Electrons at fillings 1/4, 3/8 and 5/7 of the lowest Landau level, between two metal gates

Spin-polarized electrons on the infinite plane are confined to the lowest Landau level, with ν particles per flux quantum. Lengths are in magnetic lengths ℓ, and energies in e²/ℓ. Metal planes lie at distance 2 on both sides. The pair potential is v(r) = Σⱼ (−1)ʲ/√(r² + 16j²), summed over all integers j, with transform v̂(k) = 2π tanh(2k)/k. We bound ε, the least interaction energy per particle less the uniform mean field, in this projected model.

Bounds are rounded outwards: lower ones and their terms down, and upper ones (the trial states' energies) up. Gaps and percentages come from the printed numbers.

The guiding centres Rⱼ have a structure factor s = ⟨|Σⱼ exp(ik·Rⱼ)|²⟩/N ≥ 0, averaged over angles and without the mean density's peak. Write x = k² and [f] = ∫s f exp(−x/2) dx. A particle has on average aₘ = 2ν − 2(−1)ᵐ + [Lₘ] ≥ 0 partners of relative angular momentum m, with Laguerre's Lₘ(x). The statistics make aₘ = 0 for even m. Pairs of holes can't be negative in number either, so aₘ ≥ 8 − 4/ν for odd m. With U = v̂/(4π), ε = ε₀ + [U]/2, where ε₀ = −½∫U exp(−x/2) dx = −0.46526, rounded down. Since s ≥ 0, any W ≤ U has [W] ≤ [U]. A certificate is a W whose moment the constraints bound from below. Interval arithmetic proves each inequality for all x > 0.

Those are the pair constraints. For three-fermion operators O, ⟨O†O + OO†⟩ ≥ 0 gives matrix conditions on the same unknowns. T2 is for a pair with odd m and a hole with angular momentum j about it, up to some m + j. Its diagonal is aₘ/4 + [ψ] ≥ 1, where ψ = 2(i!/(i + l)!) xˡ Lᵢ⁽ˡ⁾(x)² exp(−x/2), i = min(m, j) and l = |m − j|. T1 is for three particles, up to some total angular momentum, and starts with 3a₁ + a₃ ≥ 16 − 16/(3ν).

ν = 1/4. Use T2 for m = 1 and j = 2, with ψ = x(2 − x)² exp(−x/2).
W = 0.4558L₀ + 0.087325L₁ + 0.0168L₂ + 0.0021L₃ + 0.0133ψ = 0.562025 − 0.127225x + 0.0231x²/2 − 0.0021x³/6 + 0.0133ψ ≤ U

x | 0.5 | 1 | 2 | 4 | 7.2 | 11.8 | 15
U | 0.6282 | 0.4820 | 0.3511 | 0.2498 | 0.1863 | 0.1456 | 0.1291
W | 0.5129 | 0.4541 | 0.3510 | 0.2443 | 0.1849 | 0.1352 | 0.0898

So [W] = 0.77965 − 1.12405ν + 0.084a₁ + 0.0021a₃ + 0.0133(a₁/4 + [ψ] − 1), and ε ≥ −0.46526 + 0.24931 = −0.21595.

ν = 3/8.
W = 0.4401L₀ + 0.0738L₁ + 0.0178L₂ + 0.004L₃ = 0.5357 − 0.1214x + 0.0298x²/2 − 0.004x³/6 ≤ U

x | 0.5 | 1 | 2 | 2.7 | 4 | 8 | 15
U | 0.6282 | 0.4820 | 0.3511 | 0.3034 | 0.2498 | 0.1768 | 0.1291
W | 0.4786 | 0.4285 | 0.3472 | 0.3034 | 0.2458 | 0.1768 | −0.1828

So [W] ≥ 0.36553 + 0.0618a₁ + 0.004(3a₁ + a₃ − 16/9), and ε ≥ −0.46526 + 0.18276 = −0.28250.

ν = 5/7.
W = 0.4726L₀ + 0.0924L₁ + 0.0275L₂ + 0.0082L₃ + 0.0019L₄ + 0.0003L₅ = 0.6029 − 0.1811x + 0.0665x²/2 − 0.0188x³/6 + 0.0034x⁴/24 − 0.0003x⁵/120 ≤ U

x | 0.5 | 1 | 2.2 | 4 | 7.8 | 10 | 15 | 20.1
U | 0.6282 | 0.4820 | 0.3353 | 0.2498 | 0.1790 | 0.1581 | 0.1291 | 0.1115
W | 0.5203 | 0.4521 | 0.3352 | 0.2437 | 0.1785 | 0.1502 | 0.0661 | −0.1270

So [W] ≥ 0.18307 + 0.0924(a₁ − 12/5) + 0.0082(a₃ − 12/5) + 0.0003(a₅ − 12/5), and ε ≥ −0.46526 + 0.09153 = −0.37373.

Upper bounds come from Hartree–Fock states. Uniform occupation gives νε₀, and each density wave adds its direct energy less its exchange. Laughlin's 1/p state has aₘ = 0 for m < p, so its energy is at most the largest that the constraints then allow. One crystal that converged poorly is left out.

State | ν = 1/4 | ν = 3/8 | ν = 5/7
uniform occupation | −0.1163 | −0.1744 | −0.3323
stripes | −0.1792 (period 4.4) | −0.2371 (period 4) | −0.3580 (period 4.2)
triangular Wigner crystal | −0.1995 | −0.2514 | −0.3657 (of holes)
Laughlin fluid | −0.1397 (1/3 with quasiholes) | – | –
triangular crystal of 2-particle bubbles | – | −0.2259 | −0.3479 (of holes)
domains of Laughlin's 1/3 and 2/3 | – | −0.2175 | –

Optimized lower bounds follow, first from the pair constraints up to a given m, and last with one group of them left out.

Constraints | ν = 1/4 | ν = 3/8 | ν = 5/7 | Time
s ≥ 0 alone | −0.4653 | −0.4653 | −0.4653 | –
m ≤ 1 | −0.2363 | −0.2909 | −0.3801 | 0.02 s
m ≤ 3 | −0.2165 | −0.2850 | −0.3741 | 0.03 s
m ≤ 5 | −0.2140 | −0.2837 | −0.3737 | 0.04 s
m ≤ 7 | −0.2140 | −0.2837 | −0.3735 | 0.04 s
m ≤ 11 | −0.2137 | −0.2829 | −0.3734 | 0.06 s
m ≤ 15 | −0.2135 | −0.2829 | −0.3734 | 0.08 s
m ≤ 19 | −0.2134 | −0.2829 | −0.3734 | 0.1 s
pairs and T1 to 15 | −0.2134 | −0.2815 | −0.3734 | 0.2 s
pairs and T2 to 4 | −0.2134 | −0.2829 | −0.3734 | 0.1 s
pairs and T2 to 10 | −0.2125 | −0.2773 | −0.3719 | 0.3 s
pairs and T1 to 15 and T2 to 16 | −0.2105 | −0.2767 | −0.3713 | 0.8 s
m ≤ 19 without the statistics' zeros | −0.2137 | −0.2847 | −0.3736 | –
m ≤ 19 without aₘ ≥ 0 | −0.2718 | −0.3041 | −0.3734 | –
m ≤ 19 without hole pairs | – | – | −0.3916 | –

With gaps relative to the best trial state's gain over uniform occupation:
At ν = 1/4, −0.2105 ≤ ε ≤ −0.1995 (13%); T1 and T2 close 21% of the gap that pairs leave.
At ν = 3/8, −0.2767 ≤ ε ≤ −0.2514 (33%); T1 and T2 close 20% of the gap that pairs leave.
At ν = 5/7, −0.3713 ≤ ε ≤ −0.3657 (17%); T1 and T2 close 27% of the gap that pairs leave.

The first amplitudes at the relaxations' optima are uncertified, and 0 means under 0.0005.

m | 1 | 3 | 5 | 7
pseudopotential Vₘ | 0.170 | 0.0495 | 0.0212 | 0.0106
ν = 1/4: aₘ with pair constraints | 0 | 0 | 0.60 | 5.27
with T1 and T2 | 0 | 0 | 2.29 | 1.12
in the best trial state | 0.06 | 0.54 | 1.42 | 1.78
ν = 3/8: aₘ with pair constraints | 0 | 1.37 | 4.63 | 0.57
with T1 and T2 | 0 | 2.39 | 2.18 | 1.23
in the best trial state | 0.46 | 1.80 | 2.13 | 1.34
ν = 5/7: aₘ with pair constraints | 2.40 | 2.40 | 3.49 | 3.83
with T1 and T2 | 2.40 | 2.62 | 3.40 | 2.89
in the best trial state | 2.45 | 2.76 | 3.12 | 3.10